Bounds on the spin states of a square of two-orbital ions with four electrons

The cluster has eight orbitals and four electrons, with model parameters in eV:
- ions A, B, C and D: orbitals a and b at ε = 0; U = 4, J = 0.8
Each atom has Σ εᵢnᵢ + U Σ nᵢ↑nᵢ↓, plus Kanamori's (U − 5J/2)nᵢnⱼ − 2J Sᵢ·Sⱼ + J(c†ᵢ↑c†ᵢ↓cⱼ↓cⱼ↑ + h.c.) for each pair of its orbitals. The hopping −t Σσ (c†ᵢσ cⱼσ + h.c.) has t = 0.2 for A(a)–B(a), B(a)–C(a), C(a)–D(a) and A(a)–D(a).

E(S) is this finite model's lowest energy with total spin S. Which spin is lowest, and how much of the Hilbert space does a proof need?

Bounds are rounded outwards (lower ones down, upper ones up, after a tiny safety margin that can shift even round values). Unless stated otherwise, differences and percentages come from the printed numbers, and those marked ≤ are rounded up.

Write n(s) for an atom with n electrons and spin s. The atomic multiplets used below are
- A, B, C and D: 0(0) at 0; 1(1/2) at 0; 2(1) at 1.6; 2(0) at 3.2 and 4.8; 3(1/2) at 8

Sort the states of spin S into classes by the multiplet on each atom, merging classes that differ by a symmetry of the bond pattern. If a state's parts have lengths xₖ, then ⟨H⟩ ≥ Σ fₖxₖ² − 2Σ τₖₗxₖxₗ, where fₖ is class k's atomic energy and τₖₗ, for l < k, is the norm of the hopping between two classes. So this comparison matrix's lowest eigenvalue bounds E(S) from below. H also conserves the parity of the electron count in each of {A(a), B(a), C(a), D(a)}, A(b), B(b), C(b) and D(b), so each parity sector can have its own matrix, and E(S) is at least the least of their bounds. Numerically a lowest state lies in (even, even, even, even, even) for S = 0, (odd, even, even, even, odd) for S = 1 and (even, even, odd, even, odd) for S = 2. There the matrix has 14 classes for S = 0, 13 classes for S = 1 and three classes for S = 2, of which the table lists the main ones.

class | A B C D | f | τ to earlier rows, S = 0 | τ to earlier rows, S = 1 | τ to earlier rows, S = 2 | x² at the bound, S = 0 | true weight
1 | 1(1/2) 1(1/2) 1(1/2) 1(1/2) | 0 | – | – | – | 0.966 | 0.969
2 | 2(1) 1(1/2) 0(0) 1(1/2) | 1.6 | no such state | – | no such state | – | –
3 | 2(1) 1(1/2) 1(1/2) 0(0) | 1.6 | no such state | 0.283 to 1, 0.283 to 2 | 0.400 to 1 | – | –
4 | 2(0) 1(1/2) 0(0) 1(1/2) | 3.2 | – | 0.173 to 3 | no such state | 0.0006 | <10⁻⁵
5 | 2(0) 1(1/2) 1(1/2) 0(0) | 3.2 | 0.490 to 1, 0.424 to 4 | 0.362 to 1, 0.200 to 2, 0.374 to 4 | no such state | 0.023 | 0.021
6 | 2(1) 0(0) 2(1) 0(0) | 3.2 | no such state | no such state | 0.400 to 3 | – | –
7 | 2(0) 1(1/2) 0(0) 1(1/2) | 4.8 | 0.141 to 5 | 0.173 to 3, 0.141 to 5 | no such state | 0.0002 | <10⁻⁵
8 | 2(0) 1(1/2) 1(1/2) 0(0) | 4.8 | 0.490 to 1, 0.141 to 4, 0.424 to 7 | 0.346 to 1, 0.200 to 2, 0.141 to 4, 0.224 to 7 | no such state | 0.010 | 0.010
9 | 2(1) 0(0) 2(0) 0(0) | 4.8 | no such state | 0.283 to 3, 0.283 to 5 | no such state | – | –
10 | 2(1) 2(0) 0(0) 0(0) | 4.8 | no such state | 0.200 to 3, 0.200 to 5 | no such state | – | –
11 | 2(0) 0(0) 2(0) 0(0) | 6.4 | 0.400 to 5 | no such state | no such state | 0.00009 | <10⁻⁵
12 | 2(1) 0(0) 2(0) 0(0) | 6.4 | no such state | 0.283 to 3, 0.283 to 8 | no such state | – | –
13 | 2(0) 0(0) 2(0) 0(0) | 8 | 0.283 to 5, 0.283 to 8 | no such state | no such state | 0.00008 | <10⁻⁵
14 | 3(1/2) 0(0) 1(1/2) 0(0) | 8 | 0.200 to 5, 0.200 to 8 | 0.346 to 3, 0.200 to 5, 0.200 to 8 | no such state | 0.00004 | <10⁻⁵
the rest | … | … | … | … | … | 0.0001 | 0.00009

With their entries unrounded, the whole matrices' lowest eigenvalues are at least −0.1260, −0.1221 and −0.0971. Next, keep all states below a cut in f. Alone they give an upper bound. Keeping their coupling to the rest, whose own block is replaced by floors from its comparison matrix, gives a lower bound. For S = 0 the cuts keep 32, 80 and 230 of 336 states. The last row is a verified diagonalization, and the others took 1.1 s in all.

method | E(0) | E(1) | E(2)
classes by charge alone | ≥ −0.305 | ≥ −0.213 | ≥ −0.105
classes by multiplet | ≥ −0.209 | ≥ −0.174 | ≥ −0.105
classes by multiplet and parity | ≥ −0.126 | ≥ −0.123 | ≥ −0.098
cut at 1 eV | [−0.126, 0.001] | [−0.123, 0.001] | [−0.098, 0.001]
cut at 3 eV | [−0.126, −0.071] | [−0.111, −0.071] | [−0.095, −0.094]
cut at 6 eV | [−0.122, −0.121] | [−0.109, −0.108] | [−0.095, −0.094]
all states | [−0.1217, −0.1216] | [−0.1085, −0.1084] | [−0.0945, −0.0944]

For S = 0 the multiplet bound in the sector shown misses the last row's upper end by 0.0044 eV, or 3.6% of |E(0)|, which measures the gain from hopping. Making the true state's couplings between classes all negative accounts for <0.1% of the unrounded slack; that part is interference around loops of classes. The ground state is a singlet, and the triplet is 13.1 to 13.3 meV higher. Given its upper bound, the rows down to the cut at 3 eV already exclude the other spins shown.

With every hopping scaled, the bound by multiplet and parity and a numerical eigenvector give these brackets.

factor | E(0) | E(1) | E(2) | width/|E(0)|
0.25 | [−0.00782, −0.00779] | [−0.00728, −0.00691] | [−0.00624, −0.00622] | ≤0.39%
0.5 | [−0.03132, −0.03103] | [−0.0295, −0.0275] | [−0.02481, −0.02462] | 0.93%
1.5 | [−0.290, −0.265] | [−0.289, −0.238] | [−0.212, −0.199] | 9.4%
2 | [−0.534, −0.453] | [−0.537, −0.410] | [−0.360, −0.331] | 18%